Barta bounds for the even (1,3) level of charges 2 and 1 in a plane at R = 2.5

An electron in ℝ² has H = −½Δ − 2/r_A − 1/r_B in atomic units, with A and B fixed 2.5 apart. With ξ = (r_A+r_B)/2.5 and η = (r_B−r_A)/2.5, the even (1,3) state is f(ξ)g(η), where f has one node and g has 3 nodes. We enclose its energy E without any integral.

Bounds are rounded outwards (lower ones down, upper ones up). Gaps come from the printed bounds.

For E = −(8/25)p², 2r_Ar_B(H−E) acts on fg as the sum of
X = −(ξ²−1)∂² − ξ∂ + p²(ξ²−1) − 7.5ξ and Y = −(1−η²)∂² + η∂ + p²(1−η²) − 2.5η.
X's second eigenvalue α and Y's fourth β grow with p and cancel at this level, so α + β ≥ 0 at some p proves E ≥ −(8/25)p². Barta's inequality, applied between the nodes, keeps them within the ranges of Xf/f and Yg/g for trial functions with the right numbers of nodes. These ratios have poles unless Xf and Yg vanish at the nodes.

From below, take p = 0.92, t = (ξ−1)/(ξ+1) in [0,1), and f = (ξ+1)^(3.58) e^(−0.92ξ)h(t). Then Xf/f has the term (1.84×4.08 − 7.5)ξ ≥ 0.0072, and the rest is −8.377 − 11.026t − [t(1−t)²h″ + (0.5 + 1.48t − 5.66t²)h′]/h. Put h = (t−0.529)exp(∫v dt) with v ≈ 1.282, which makes Xf vanish at 0.529. That makes the rest
−8.073 − 5.136t + 7.982t² − 1.644t³,
whose turning and end values are −8.073 at t = 0, −8.964 at 0.36 and −6.871 at 1. Adding the ξ term's 0.0072, α ≥ −8.96.
Put g = (η+0.83)(η−0.14)(η−0.9)exp(∫v dη) with v ≈ 0.340 + 0.112η + 0.042η², which makes Yg vanish at −0.83, 0.14 and 0.9. Then Yg/g = 0.846 − 2.5η − 0.846η² − (1−η²)(0.228 + 0.160η + 0.041η² + 0.009η³ + 0.002η⁴) + η(0.340 + 0.112η + 0.042η²) − (−8.805 − 1.962η − 0.692η² − 0.249η³), the last bracket coming from differentiating the factor (η+0.83)(η−0.14)(η−0.9). That is
9.424 − 0.358η + 0.145η² + 0.441η³ + 0.039η⁴ + 0.009η⁵ + 0.002η⁶,
whose turning and end values are 9.517 at η = −1, 9.603 at −0.67, 9.333 at 0.41 and 9.703 at 1. So β ≥ 9.33, α + β ≥ 0.37, and E ≥ −(8/25)(0.92)² ≥ −0.271. Here and below, coefficients are shown rounded, but each step and value uses the exact ones.

From above, take p = 0.7, and f = (ξ+1)^(4.85) e^(−0.7ξ)h(t). Then Xf/f has the term (1.4×5.35 − 7.5)ξ ≤ −0.01, and the rest is −9.215 − 21.098t − [t(1−t)²h″ + (0.5 + 4.9t − 8.2t²)h′]/h. Put h = (t−0.738)exp(∫v dt) with v ≈ 3.453, which makes Xf vanish at 0.738. That makes the rest
−10.264 − 33.028t + 45.261t² − 11.925t³,
whose turning and end values are −10.264 at t = 0, −17.050 at 0.44 and −9.956 at 1. Adding the ξ term's −0.01, α ≤ −9.96.
Put g = (η+0.83)(η−0.14)(η−0.9)exp(∫v dη) with v ≈ 0.340 + 0.112η + 0.042η², which makes Yg vanish at −0.83, 0.14 and 0.9. Then Yg/g = 0.49 − 2.5η − 0.49η² − (1−η²)(0.228 + 0.160η + 0.041η² + 0.009η³ + 0.002η⁴) + η(0.340 + 0.112η + 0.042η²) − (−8.805 − 1.962η − 0.692η² − 0.249η³)
= 9.067 − 0.358η + 0.502η² + 0.441η³ + 0.039η⁴ + 0.009η⁵ + 0.002η⁶,
whose turning and end values are 9.517 at η = −1, 9.016 at 0.26 and 9.703 at 1. So β ≤ 9.71, α + β ≤ −0.25, and E ≤ −(8/25)(0.7)² ≤ −0.156.

At p = 0.92, α's floor −8.96 becomes −9.01 with the node 0.529 at 0.519 and −9.00 with the node 0.529 at 0.539. At p = 0.92, β's floor 9.33 becomes 7.81 with the node −0.83 at −0.88, 7.57 with the node −0.83 at −0.78, 8.34 with the node 0.14 at 0.09, 8.61 with the node 0.14 at 0.19, 5.09 with the node 0.9 at 0.85 and 2.72 with the node 0.9 at 0.95. Without (ξ+1)^(3.58), Xf/f would fall like −6.58ξ and give no bound.

Tuning p, the nodes and the polynomials in the two exponents, of the listed degrees in t and η, gives these bounds on E. It starts from a fit to the finite-difference results below. The slack is how far the floors lie under α and β at the true p.
degrees | lower | upper | gap/(−E) | slack under α, β | time
1, 3 | −0.255 | −0.186 | 29% | 0.5, 0.0003 | 0.2 s
1, 4 | −0.255 | −0.186 | 29% | 0.5, 8×10⁻⁵ | 0.2 s
2, 5 | −0.247 | −0.229 | 7.5% | 0.2, 3×10⁻⁶ | 0.2 s
2, 6 | −0.247 | −0.229 | 7.5% | 0.2, <10⁻⁶ | 0.2 s
3, 7 | −0.2422 | −0.2356 | 2.7% | 0.07, <10⁻⁶ | 0.2 s
4, 9 | −0.2415 | −0.2396 | 0.79% | 0.04, <10⁻⁶ | 0.3 s
5, 11 | −0.24072 | −0.24004 | 0.28% | 0.009, <10⁻⁶ | 0.9 s

Finite differences, uncertified, give E ≈ −0.240492 and α = −β ≈ −9.465, with f vanishing at t ≈ 0.578 and g vanishing at η ≈ −0.829, 0.143 and 0.898.